Exact dimer ground states of a spin-1 chain with one dimer and a lone spin per cell

Each cell n ∈ ℤ has spins aₙ, bₙ and cₙ of length 1 (ħ = 1), in that order. With Tₙ = aₙ + bₙ,

H = D + λV, D = Σₙ 0.5 Tₙ², V = Σₙ [cₙ·Tₙ − bₙ₊₁·Tₙ].

Singlets on these dimers have energy 0. Bracket the range −λ₋ ≤ λ ≤ λ₊ in which no state is lower.

Bounds are rounded outwards (lower ones down, upper ones up), but values after ≈ are rounded to the nearest. Percentages come from the printed bounds.

If C is a spin, or a sum of spins, outside a dimer of total spin T, and has length at most ℓ, then −r T²/2 ≤ C·T ≤ ℓ T²/2, with r = 1 for ℓ = ½ and ℓ + 1 otherwise, the triplet being the worst case. H ≥ 0 as long as each dimer's term in D pays for its terms in λV.

For λ > 0, the terms of V, grouped by dimer, obey cₙ·Tₙ − bₙ₊₁·Tₙ ≥ −(2 + 1) Tₙ²/2, so λ₊ ≥ 1/3. H is also the sum of the translates of

0.4 T₁² + 0.1 T₂² + λ[0.75 c₁·T₁ + 0.25 c₂·T₂ − b₂·T₁],

which on a₁…c₂ first turns negative at |λ| = 0.3802 for total spin 0, 0.3813 for 1, 0.4879 for 2 and 0.6857 for 3 (and no sooner for any other), so λ₊ ≥ 0.38.

Any state with ⟨λV⟩ < 0 wins once |λ| > ⟨D⟩/|⟨V⟩|. Trial states that gained little or nothing are left out. As a product state that repeats every cell, couple a₁ with c₁ to a singlet, so that ⟨a₁·c₁⟩ = −2; point b₁ up. Per cell this has ⟨D⟩ = 2 and ⟨V⟩ = −3, so λ₊ ≤ 2/3. The best state of a finite run, with singlets and unpolarized lone spins elsewhere, gives λ₊ ≤ 1/2 on a₁b₁c₁ (total spin 0), 0.4303 on a₁…b₂ (0), 0.4238 on a₁…c₂ (1) and 0.4178 on a₁…b₃ (0). Matrix-product states of bond dimension χ give λ₊ ≤ 0.8749/2.1379 ≤ 0.4093 (χ = 8) and 0.8817/2.1729 ≤ 0.4058 (χ = 16). Sharing each term among its copies in a cluster, equally or optimally, gives these lower bounds on λ₊:

best cluster tried of each length | equal shares | optimized | short of 0.4058 by | time
a₁…b₂ | 0.215 | 0.3779 | 6.9% | 0.04 s
a₁…c₂ | 0.336 | 0.380 | 6.4% | 0.07 s
a₁…a₃ | 0.336 | 0.380 | 6.4% | 0.2 s
a₁…b₃ | 0.278 | 0.393 | 3.2% | 3 s

So 0.393 ≤ λ₊ ≤ 0.4058. The lower bound comes from the row a₁…b₃, and the upper from the state with χ = 16, by separate certificates that are not printed.

For λ < 0, the terms of −V, grouped by dimer, obey bₙ₊₁·Tₙ − cₙ·Tₙ ≥ −(2 + 1) Tₙ²/2, so λ₋ ≥ 1/3. H is also the sum of the translates of

0.375 T₁² + 0.125 T₂² + λ[0.5 c₁·T₁ + 0.5 c₂·T₂ − b₂·T₁],

which on a₁…c₂ first turns negative at |λ| = 0.4679 for total spin 0, 0.4252 for 1, 0.4104 for 2 and 0.4084 for 3 (and no sooner for any other), so λ₋ ≥ 0.408.

As a product state that repeats every two cells, couple b₂ + c₂ (spin 2) with a₁ to total spin 1, pointing up, so that, for example, ⟨a₁·b₂⟩ = −3/2, ⟨bᶻ₂⟩ = 3/4 and ⟨aᶻ₁⟩ = −1/2; likewise b₃ + c₃ with a₂, pointing down. Per cell this has ⟨D⟩ = 19/8 and ⟨V⟩ = 55/16, so λ₋ ≤ 38/55 ≈ 0.6909. Finite runs give λ₋ ≤ 0.6050 on a₁…b₂ (total spin 2), 0.5540 on a₁…c₂ (3) and 0.5179 on a₁…b₃ (2). Matrix-product states give λ₋ ≤ 0.9070/1.7889 ≤ 0.5071 (χ = 4), 0.7820/1.6416 ≤ 0.4764 (χ = 8), 0.7265/1.5406 ≤ 0.4716 (χ = 16) and 0.7284/1.5472 ≤ 0.4708 (χ = 32). The shares printed above for a₁…c₂ are rounded, so its optimized bound below is higher. Clusters give these lower bounds on λ₋:

best cluster tried of each length | equal shares | optimized | short of 0.4708 by | time
a₁…b₂ | 0.302 | 0.386 | 18% | 0.04 s
a₁…c₂ | 0.363 | 0.409 | 13% | 0.07 s
a₁…a₃ | 0.363 | 0.409 | 13% | 0.2 s
a₁…b₃ | 0.345 | 0.436 | 7.4% | 3 s

So 0.436 ≤ λ₋ ≤ 0.4708. The lower bound comes from the row a₁…b₃, and the upper from the state with χ = 32, by separate certificates that are not printed.